Charge transfer with four strictly correlated electrons on 10 sites of a kagome lattice

A finite lattice model has four electrons, at most one per site. Along two unit vectors at 60°, the sites are A (1,0), B (5,0), C (0,1), D (2,1), E (3,1), F (4,1), G (1,2), H (3,2), J (3,3), K (3,4):

   A       B
  C   D E F
     G   H
          J
           K

The softened Coulomb pair energy 240/(r + 1) is rounded to w = 120, 88, 80, 66, 60, 54, 52, 48, 45, 43, 39, 38 at squared distances r² = 1, 3, 4, 7, 9, 12, 13, 16, 19, 21, 27, 28. For 0 ≤ x ≤ 1 the mean occupations are ρ = A 0.2, B 1 − x, C 0.2, D x, E 0.4, F 0.5, G 0.3, H 0.4, J 0.5, K 0.5. A plan is a mixture of configurations (lists of occupied sites) with these means, and V(x) is the least mean repulsion of any plan.

The pair energies are
   B   C  D   E   F   G   H   J   K
A 48 120 88  66  52  80  54  45  38
B     43 66  88 120  54  80  66  54
C        80  60  48  88  52  45  39
D           120  80 120  88  66  52
E               120  88 120  80  60
F                    66 120  88  66
G                        80  66  54
H                           120  80
J                               120

Lower bounds. For a potential u on the sites, let c be the least of repulsion minus summed u over the 210 configurations. Averaging over a plan gives V(x) ≥ c + Σ u_i ρ_i(x), a line of slope u_D − u_B. Each u below is optimal at the stated x, and a configuration that attains c is in brackets.
1. At x = 0, u = (9, 109, 0, 74, 137, 165, 50, 146, 132, 86) has c = 419 − 415 = 4 (ABFJ) and Σuρ = 430.5 − 35x, so V ≥ 434.5 − 35x.
2. At x = 1, u = (12, 32, 0, 120, 132, 88, 79, 117, 80, 32) has c = 419 − 300 = 119 (ADFJ) and Σuρ = 257.7 + 88x, so V ≥ 376.7 + 88x.
3. Lines 1 and 2 cross at x ≈ 0.47, where u = (10, 73, 0, 82, 116, 134, 62, 123, 111, 62) has c = 451 − 371 = 80 (AEFJ) and Σuρ = 342.7 + 9x, so V ≥ 422.7 + 9x.
4. Lines 1 and 3 cross at x ≈ 0.27, where u = (10, 100, 0, 79, 141, 159, 60, 149, 135, 86) has c = 451 − 445 = 6 (AEFJ) and Σuρ = 426 − 21x, so V ≥ 432 − 21x.
5. Lines 2 and 3 cross at x ≈ 0.58, where u = (12, 46, 0, 91, 123, 112, 69, 133, 119, 65) has c = 419 − 334 = 85 (ADFJ) and Σuρ = 319.5 + 45x, so V ≥ 404.5 + 45x.
6. Lines 1 and 4 cross at x ≈ 0.18, where u = (10, 108, 0, 76, 138, 164, 52, 146, 132, 86) has c = 354 − 350 = 4 (ABHK) and Σuρ = 430.2 − 32x, so V ≥ 434.2 − 32x.
7. Lines 3 and 4 cross at x = 0.31, where u = (9, 72, 0, 78, 113, 131, 60, 121, 114, 66) has c = 402 − 319 = 83 (AEFK) and Σuρ = 340.9 + 6x, so V ≥ 423.9 + 6x.
8. Lines 3 and 5 cross at x ≈ 0.51, where u = (10, 46, 0, 87, 121, 112, 67, 133, 119, 65) has c = 451 − 362 = 89 (AEFJ) and Σuρ = 317.7 + 41x, so V ≥ 406.7 + 41x.
9. Lines 2 and 5 cross at x ≈ 0.65, where u = (12, 39, 0, 114, 139, 105, 76, 133, 111, 57) has c = 419 − 342 = 77 (ADFJ) and Σuρ = 309.5 + 75x, so V ≥ 386.5 + 75x.
10. Lines 2 and 9 cross at x ≈ 0.75, where u = (12, 32, 0, 116, 132, 91, 78, 119, 97, 50) has c = 419 − 316 = 103 (ADFJ) and Σuρ = 277.2 + 84x, so V ≥ 380.2 + 84x.
11. Lines 2 and 10 cross at x ≈ 0.88, where u = (12, 32, 0, 117, 132, 91, 79, 120, 98, 50) has c = 419 − 318 = 101 (ADFJ) and Σuρ = 278.4 + 85x, so V ≥ 379.4 + 85x.

Upper bounds. At both ends, and wherever the highest line changes, a plan attains it:
x = 0: 0.3 BEHK + 0.2 BFGJ + 0.1 ABFJ + 0.1 ABHK + 0.1 BCEJ + 0.1 BCFJ + 0.1 BFGK costs 0.3·482 + 0.2·460 + 0.1·419 + 0.1·354 + 0.1·382 + 0.1·410 + 0.1·414 = 434.5.
Lines 1 and 6, x = 0.3/3 = 0.1: 0.3 BFGJ + 0.2 BCEJ + 0.2 BEHK + 0.1 ABHK + 0.1 AFHK + 0.1 BDFK costs 0.3·460 + 0.2·382 + 0.2·482 + 0.1·354 + 0.1·410 + 0.1·438 = 431.
Lines 6 and 4, x = 2.2/11 = 0.2: 0.3 BFGJ + 0.2 BCEJ + 0.2 BDHK + 0.1 AEFK + 0.1 AFHK + 0.1 BEHK costs 0.3·460 + 0.2·382 + 0.2·420 + 0.1·402 + 0.1·410 + 0.1·482 = 427.8.
Lines 4 and 7, x = 8.1/27 = 0.3: 0.3 BDHK + 0.2 BFGJ + 0.1 AEFK + 0.1 AFHK + 0.1 BCEJ + 0.1 BEGJ + 0.1 CEFJ costs 0.3·420 + 0.2·460 + 0.1·402 + 0.1·410 + 0.1·382 + 0.1·442 + 0.1·441 = 425.7.
Lines 7 and 3, x = 1.2/3 = 0.4: 0.4 BDHK + 0.2 CEFJ + 0.1 AEFK + 0.1 AFGJ + 0.1 BEGJ + 0.1 BFGJ costs 0.4·420 + 0.2·441 + 0.1·402 + 0.1·397 + 0.1·442 + 0.1·460 = 426.3.
Lines 3 and 8, x = 16/32 = 0.5: 0.4 BDHK + 0.1 AEFJ + 0.1 AFGJ + 0.1 BEGJ + 0.1 CDFJ + 0.1 CEFJ + 0.1 EFGK costs 0.4·420 + 0.1·451 + 0.1·397 + 0.1·442 + 0.1·407 + 0.1·441 + 0.1·454 = 427.2.
Lines 8 and 5, x = 2.2/4 = 0.55: 0.35 BDHK + 0.2 CDFJ + 0.1 AEFJ + 0.1 BEGJ + 0.1 EFGK + 0.05 AEHK + 0.05 AFGJ + 0.05 EFGJ costs 0.35·420 + 0.2·407 + 0.1·451 + 0.1·442 + 0.1·454 + 0.05·418 + 0.05·397 + 0.05·508 = 429.25.
Lines 5 and 9, x = 18/30 = 0.6: 0.3 BDHK + 0.2 CDFJ + 0.1 ADFJ + 0.1 AEHK + 0.1 BEGJ + 0.1 EFGJ + 0.1 EFGK costs 0.3·420 + 0.2·407 + 0.1·419 + 0.1·418 + 0.1·442 + 0.1·508 + 0.1·454 = 431.5.
Lines 9 and 10, x = 6.3/9 = 0.7: 0.2 ADFJ + 0.2 BDHK + 0.2 CDFJ + 0.1 BEGJ + 0.1 DEHK + 0.1 EFGK + 0.1 EGHK costs 0.2·419 + 0.2·420 + 0.2·407 + 0.1·442 + 0.1·520 + 0.1·454 + 0.1·482 = 439.
Lines 10 and 11, x = 0.8: 0.2 ADFJ + 0.2 CDFJ + 0.2 DEHK + 0.1 BDHK + 0.1 BEGJ + 0.1 DFGK + 0.1 EGHK costs 0.2·419 + 0.2·407 + 0.2·520 + 0.1·420 + 0.1·442 + 0.1·438 + 0.1·482 = 447.4.
Lines 11 and 2, x = 2.7/3 = 0.9: 0.3 DEHK + 0.2 CDFJ + 0.1 ADFJ + 0.1 ADHK + 0.1 BEGJ + 0.1 DFGJ + 0.1 DFGK costs 0.3·520 + 0.2·407 + 0.1·419 + 0.1·400 + 0.1·442 + 0.1·486 + 0.1·438 = 455.9.
x = 1: 0.3 DEHK + 0.2 DFGJ + 0.1 ADFJ + 0.1 ADHK + 0.1 CDEJ + 0.1 CDFJ + 0.1 DFGK costs 0.3·520 + 0.2·486 + 0.1·419 + 0.1·400 + 0.1·451 + 0.1·407 + 0.1·438 = 464.7.
Mixing neighbouring plans attains it in between, so V is exact throughout. Its greatest sag below its end-to-end chord is 22.4, and relative to that the largest gap was 40% with 2 lines, 12% with 3 or 4, 6.2% with 5 to 8, 2.2% with 9 and 0.33% with 10.

At a kink two potentials are optimal, so their difference stops a combination of counts n from fluctuating:
x | slope | in every optimal plan
0.1 | −35 → −32 | 2n(DG) + n(AE) − n(BF) = 0, and also n(ABEF) = 2
0.2 | −32 → −21 | 5n(G) − 3n(ACK) − 8n(F) − 11n(B) = −14, and also n(AB) = 1
0.3 | −21 → 6 | 28n(CG) + 27n(AD) + 8n(K) + 7n(J) = 35, and also n(ADJ) = 1
0.4 | 6 → 9 | 3n(D) + 2n(EF) + n(GH) − n(C) − 4n(J) − 5n(K) = −1, and also n(ABC) = 1
0.5 | 9 → 41 | 5n(H) + 3n(J) − 2n(K) − 5n(AC) − 27n(F) − 32n(B) = −29, and also n(BF) = 1
0.55 | 41 → 45 | 2n(D) + n(AEG) = 2
0.6 | 45 → 75 | 23n(D) + 16n(E) + 7n(G) − 7n(BF) − 8n(JK) = 8, and also n(DE) = 1
0.7 | 75 → 84 | 16n(DG) + 14n(AC) + 7n(BEK) = 30, and also n(DG) = 1
0.8 | 84 → 85 | n(DGHJ) = 2
0.9 | 85 → 88 | n(D) − n(FH) − 6n(JK) = −6
For any bias b between 9 and 41, V(x) − bx is least at x = 0.5.